Weighted Anderson clusters for a spin-(5/2, ½, 1, ½) Heisenberg strip with four sites, two triangles and one pendant spin per cell

Each cell n ∈ ℤ has spins aₙ, bₙ, cₙ and dₙ of lengths 5/2, ½, 1 and ½ (ħ = 1), and

H = Σₙ [aₙ·bₙ + bₙ·aₙ₊₁ + 0.25 (aₙ·cₙ + cₙ·aₙ₊₁ + cₙ·dₙ) + bₙ·cₙ].

Bound the ground-state energy per cell, e, by sharing each coupling among its copies in a finite cluster, equally and then optimally.

Gaps come from the printed, rounded bounds.

If the translates of K add up to H, then e is at least K's lowest level. All bounds are verified and rounded outwards. On the consecutive sites a₁, b₁, c₁, d₁, a₂, b₂ (written a₁…b₂), equal shares give

K = (1/2) (a₁·b₁ + a₂·b₂) + b₁·a₂ + (1/4) (a₁·c₁ + c₁·a₂ + c₁·d₁) + b₁·c₁.

The lowest sectors of K begin at −3.461 for total spin 3/2 (22 multiplets), −4.026 for 5/2 (24), −4.285 for 7/2 (23) and −3.462 for 9/2 (19). So e ≥ −4.285.

The lowest multiplet has ⟨a₁·b₁⟩ = −1.18 and ⟨a₂·b₂⟩ = −1.73. To first order, moving part of a positive coupling to a copy with a higher mean raises the level. Optimizing and rounding gives

K = a₁·b₁ + b₁·a₂ + 0.25 a₁·c₁ + 0.25 c₁·a₂ + b₁·c₁ + 0.25 c₁·d₁.

The lowest sectors of K begin at −3.875 for total spin 5/2, −4.1361 for 7/2, −4.1361 for 9/2 and −3.262 for 11/2. The lowest is a root of 256λ³ + 1728λ² + 2252λ − 2133. So e ≥ −4.137. These shares leave b₂ out altogether.

Matrix-product states of bond dimension χ give e ≤ −3.935 (χ = 2), −4.045 (χ = 4), −4.057 (χ = 8) and −4.058 (χ = 16 to 48). For 8 of the 14 clusters tried, picked by their results, the table has the lower bound with equal shares, that level's total spin, and the bound with optimized shares. A gap is the distance to −4.058 as a fraction of |e| ≈ 4.058.

cluster | spins | states | equal shares | total spin | gap | optimized | gap | time
a₁…a₂ | 5 | 432 | −4.137 | 4 | 1.9% | −4.137 | 1.9% | 0.02 s
a₁…b₂ | 6 | 864 | −4.285 | 7/2 | 5.6% | −4.137 | 1.9% | 0.04 s
b₁…d₂ | 7 | 864 | −4.775 | ½ | 18% | −4.775 | 18% | 0.02 s
d₁…b₃ | 7 | 1728 | −4.285 | degenerate | 5.6% | −4.137 | 1.9% | 0.06 s
a₁…c₂ | 7 | 2592 | −4.290 | 5/2 | 5.7% | −4.136 | 1.9% | 0.2 s
c₁…a₃ | 7 | 2592 | −4.166 | 7/2 | 2.7% | −4.136 | 1.9% | 0.07 s
a₁…d₂ | 8 | 5184 | −4.320 | 3 | 6.5% | −4.136 | 1.9% | 0.2 s
b₁…b₃ | 9 | 10368 | −4.399 | 5/2 | 8.4% | −4.136 | 1.9% | 0.5 s

So −4.136 ≤ e ≤ −4.058. The lower bound comes from the row b₁…b₃, whose shares are listed below. The cluster b₁…d₂, which cuts a₁·b₁, a₁·c₁ on the left and b₂·a₃, c₂·a₃ on the right, leaves an optimized gap of 0.717, which is 9.2 times the 0.078 of c₁…a₃, which cuts b₁·a₂, a₁·c₁, b₁·c₁ on the left and a₃·b₃, a₃·c₃ on the right.

On b₁…b₃, the rounded shares below, listed from left to right, prove e ≥ −4.136. At the optimum, some state of the lowest level gives all copies of a term one mean. The means are uncertified.

term | copies' means at equal shares | new shares | common mean at the optimum | trial state
aₙ·bₙ | −1.41, −1.74 | 0.99, 0.01 | −1.497 | −1.479
bₙ·aₙ₊₁ | −1.69, −1.52 | 0.02, 0.98 | −1.500 | −1.479
aₙ·cₙ | −3.14 | 0.25 | −2.909 | −2.772
cₙ·aₙ₊₁ | −2.28, −2.57 | 0.02, 0.23 | −2.871 | −2.772
bₙ·cₙ | 0.24, 0.48 | 0.01, 0.99 | 0.475 | 0.463
cₙ·dₙ | −0.95, −0.55 | 0.01, 0.24 | −0.676 | −0.711

With coupling J on aₙ·cₙ, cₙ·aₙ₊₁ and cₙ·dₙ, the cluster a₁…b₂ has these rounded best shares. The upper bounds use χ ≤ 16.

J | equal-share bound | shares of aₙ·bₙ | e ≥ | e ≤
0.125 | −3.515 | 1, 0 | −3.340 | −3.296
0.375 | −5.081 | 1, 0 | −4.946 | −4.845
0.5 | −5.881 | 1, 0 | −5.756 | −5.635
0.75 | −7.488 | 1, 0 | −7.378 | −7.222